Lehmann's and Ritz's bounds from two functions for a three-term power-law potential in three dimensions

A particle in three dimensions has H = −∇² + V with V = r/10 − 4/r + 10/r² (ħ²/2m = 1). E₀ < E₁ < … are its levels with angular momentum ℓ = 1. Enclose E₀ and E₁ with 2 × 2 matrices.

Bounds, including those on roots, are rounded outwards (lower ones down, upper ones up). Percentage gaps come from the rounded numbers as printed.

Writing ψ = rYf(r), with Y a spherical harmonic, makes f a radial function in 5 dimensions, with ∇²f = f″ + 4f′/r and weight r⁴.

The Kratzer potential V₀ = 10/r² − 32/(3r) has levels eₙ = −256/(9(n + 4)²). Since
  r(V − V₀ − 13/8) = r²/10 − 13r/8 + 20/3 = (1/10)(r − 65/8)² + 25/384 ≥ 0
min–max gives E₂ ≥ −64/81 + 13/8 = 541/648 > 5/6.

Put K = H − 5/6, and take χ₁ = φ = r^(7/2) e^(−r) and χ₂ = rφ. Then Kχ₁ = (r/10 − 11/6 + 7/r − 51/(4r²))φ and Kχ₂ = (r²/10 − 11r/6 + 9 − 95/(4r))φ. Averaging over the normalized φ², ⟨rⁿ⁺¹⟩/⟨rⁿ⟩ = (n + 12)/2, so ⟨1/r⁴⟩ = 1/495, ⟨1/r³⟩ = 4/495, ⟨1/r²⟩ = 2/55, ⟨1/r⟩ = 2/11, ⟨r⟩ = 6, ⟨r²⟩ = 39, ⟨r³⟩ = 273 and ⟨r⁴⟩ = 4095/2. Then
  A₁₁ = (χ₁, Kχ₁) = ⟨r/10 − 11/6 + 7/r − 51/(4r²)⟩ = 3/5 − 11/6 + 14/11 − 51/110 = −14/33
  A₁₂ = (χ₁, Kχ₂) = ⟨r²/10 − 11r/6 + 9 − 95/(4r)⟩ = 39/10 − 11 + 9 − 95/22 = −133/55
  A₂₂ = (χ₂, Kχ₂) = ⟨r³/10 − 11r²/6 + 9r − 95/4⟩ = 273/10 − 143/2 + 54 − 95/4 = −279/20
  B₁₁ = (Kχ₁, Kχ₁) = ⟨r²/100 − 11r/30 + 857/180 − 1693/(60r) + 383/(4r²) − 357/(2r³) + 2601/(16r⁴)⟩ = 39/100 − 11/5 + 857/180 − 1693/330 + 383/110 − 238/165 + 289/880 = 679/3600
  B₁₂ = (Kχ₁, Kχ₂) = ⟨r³/100 − 11r²/30 + 893r/180 − 1979/60 + 1559/(12r) − 281/r² + 4845/(16r³)⟩ = 273/100 − 143/10 + 893/30 − 1979/60 + 1559/66 − 562/55 + 323/132 = 319/300
  B₂₂ = (Kχ₂, Kχ₂) = ⟨r⁴/100 − 11r³/30 + 929r²/180 − 151r/4 + 2017/12 − 855/(2r) + 9025/(16r²)⟩ = 819/40 − 1001/10 + 12077/60 − 453/2 + 2017/12 − 855/11 + 1805/88 = 3977/660
and the overlaps are S = [[1, 6], [6, 39]]. A is negative definite, with determinant 427/6050.

Write E = 5/6 − s. Ritz's det(A + sS) = 0 is 36300s² − 17875s + 854 = 0, with roots of at least 0.4388 and 0.0536. Lehmann's det(B + sA) = 0 is 9223200s² − 5859735s + 764093 = 0, with roots of at most 0.4521 and 0.1833. The latter is Ritz's method for 1/K on the vectors Kχ, and gives lower bounds on E₀ and E₁, since K has no third negative level.

So 0.3812 ≤ E₀ ≤ 0.3946 and 0.6500 ≤ E₁ ≤ 0.7798, gaps of 3.5% and 34% of the numerical spacing. The uncertified numerical values are 0.39259 and 0.77493.